Weighted Anderson clusters for a spin-(1, ½) Heisenberg strip with two sites and one pentagon per cell

Each cell n ∈ ℤ has spins aₙ and bₙ of lengths 1 and ½ (ħ = 1), and

H = Σₙ [aₙ·bₙ + aₙ·aₙ₊₁ + bₙ·bₙ₊₂].

Bound the ground-state energy per cell, e, by sharing each coupling among its copies in a finite cluster, equally and then optimally.

Gaps come from the printed, rounded bounds.

If the translates of K add up to H, then e is at least K's lowest level. All bounds are verified and rounded outwards. On the consecutive sites b₁, a₂, b₂, a₃, b₃ (written b₁…b₃), equal shares give

K = (1/2) (a₂·b₂ + a₃·b₃) + a₂·a₃ + b₁·b₃.

The sectors of K begin at −2.972 for total spin ½ (6 multiplets), −2.023 for 3/2 (7), −0.586 for 5/2 (4) and 1.75 for 7/2 (1). So e ≥ −2.972.

On a₁…b₃, equal shares give

K = (1/3) (a₁·b₁ + a₂·b₂ + a₃·b₃) + (1/2) (a₁·a₂ + a₂·a₃) + b₁·b₃.

The sectors of K begin at −2.185 for total spin ½ (13 multiplets), −2.4222 for 3/2 (17), −1.271 for 5/2 (12), 0.043 for 7/2 (5) and 1.75 for 9/2 (1). So e ≥ −2.423.

The lowest multiplet has ⟨a₁·b₁⟩ = −0.08, ⟨a₂·b₂⟩ = −0.59 and ⟨a₃·b₃⟩ = −0.08. To first order, moving part of a positive coupling to a copy with a higher mean raises the level. Optimizing and rounding gives

K = 0.45 a₁·b₁ + 0.1 a₂·b₂ + 0.45 a₃·b₃ + 0.5 a₁·a₂ + 0.5 a₂·a₃ + b₁·b₃.

The sectors of K begin at −2.289 for total spin ½, −2.332005 for 3/2, −1.307 for 5/2, 0.101 for 7/2 and 1.75 for 9/2. So e ≥ −2.333. This cluster's −2.323 in the table below uses the shares before rounding.

Matrix-product states of bond dimension χ give e ≤ −1.807 (χ = 2), −1.877 (χ = 4), −1.931 (χ = 8), −1.956 (χ = 16), −1.973 (χ = 32) and −1.977 (χ = 48). For 8 of the 12 clusters tried, picked by their results, the table has the lower bound with equal shares, that level's total spin, and the bound with optimized shares. A gap is the distance to −1.977 as a fraction of |e| ≈ 1.977.

cluster | spins | states | equal shares | total spin | gap | optimized | gap | time
b₁…b₃ | 5 | 72 | −2.972 | ½ | 50% | −2.948 | 49% | 0.01 s
a₁…b₃ | 6 | 216 | −2.423 | 3/2 | 23% | −2.323 | 18% | 0.03 s
a₁…a₄ | 7 | 648 | −2.501 | ½ | 27% | −2.311 | 17% | 0.07 s
a₁…b₄ | 8 | 1296 | −2.358 | 0 | 19% | −2.296 | 16% | 0.2 s
b₁…b₅ | 9 | 2592 | −2.294 | ½ | 16% | −2.190 | 11% | 0.2 s
a₁…a₅ | 9 | 3888 | −2.288 | 1 | 16% | −2.261 | 14% | 0.3 s
a₁…b₅ | 10 | 7776 | −2.255 | ½ | 14% | −2.128 | 7.6% | 0.3 s
b₁…b₆ | 11 | 15552 | −2.223 | 1 | 12% | −2.125 | 7.5% | 1 s

So −2.125 ≤ e ≤ −1.977. The lower bound comes from the row b₁…b₆, by a separate certificate that is not printed. Optimized, b₁…b₅ already beats the −2.223 of eleven spins with equal shares. On b₁…b₅ optimizing gains 0.104. With the rest kept equal, reweighting aₙ·bₙ alone recovers 45% of the unrounded gain; aₙ·aₙ₊₁ alone, 0.7%; bₙ·bₙ₊₂ alone, 46% (separate gains need not add up).

On b₁…b₆, the rounded shares below, listed from left to right, prove e ≥ −2.126. This cluster's −2.125 in the table above uses the shares before rounding. At the optimum, some state of the lowest level gives all copies of a term one mean. The means are uncertified.

term | copies' means at equal shares | new shares | common mean at the optimum | trial state
aₙ·bₙ | −0.67, −0.24, 0.11, −0.54, −0.65 | 0.07, 0.28, 0.35, 0.22, 0.08 | −0.377 | −0.402
aₙ·aₙ₊₁ | −1.45, −1.38, −1.31, −1.40 | 0.18, 0.31, 0.33, 0.18 | −1.330 | −1.266
bₙ·bₙ₊₂ | −0.64, −0.44, −0.23, −0.46 | 0.11, 0.29, 0.31, 0.29 | −0.417 | −0.309

Periodic rings have the uncertified energies per cell −1.8632 for 5 cells (above [−2.125, −1.977]) and −1.9768 for 6 (above).

With coupling J on bₙ·bₙ₊₂, the cluster a₁…b₃ has these rounded best shares. The upper bounds use χ ≤ 16.

J | equal-share bound | shares of aₙ·bₙ | aₙ·aₙ₊₁ | e ≥ | e ≤
0.25 | −2.162 | 0.16, 0.68, 0.16 | 0.5, 0.5 | −2.094 | −1.982
0.5 | −2.138 | 0.285, 0.43, 0.285 | 0.5, 0.5 | −2.109 | −1.949
1.5 | −2.791 | 0.5, 0, 0.5 | 0.5, 0.5 | −2.675 | −2.133
2 | −3.162 | 0.5, 0, 0.5 | 0.5, 0.5 | −3.042 | −2.329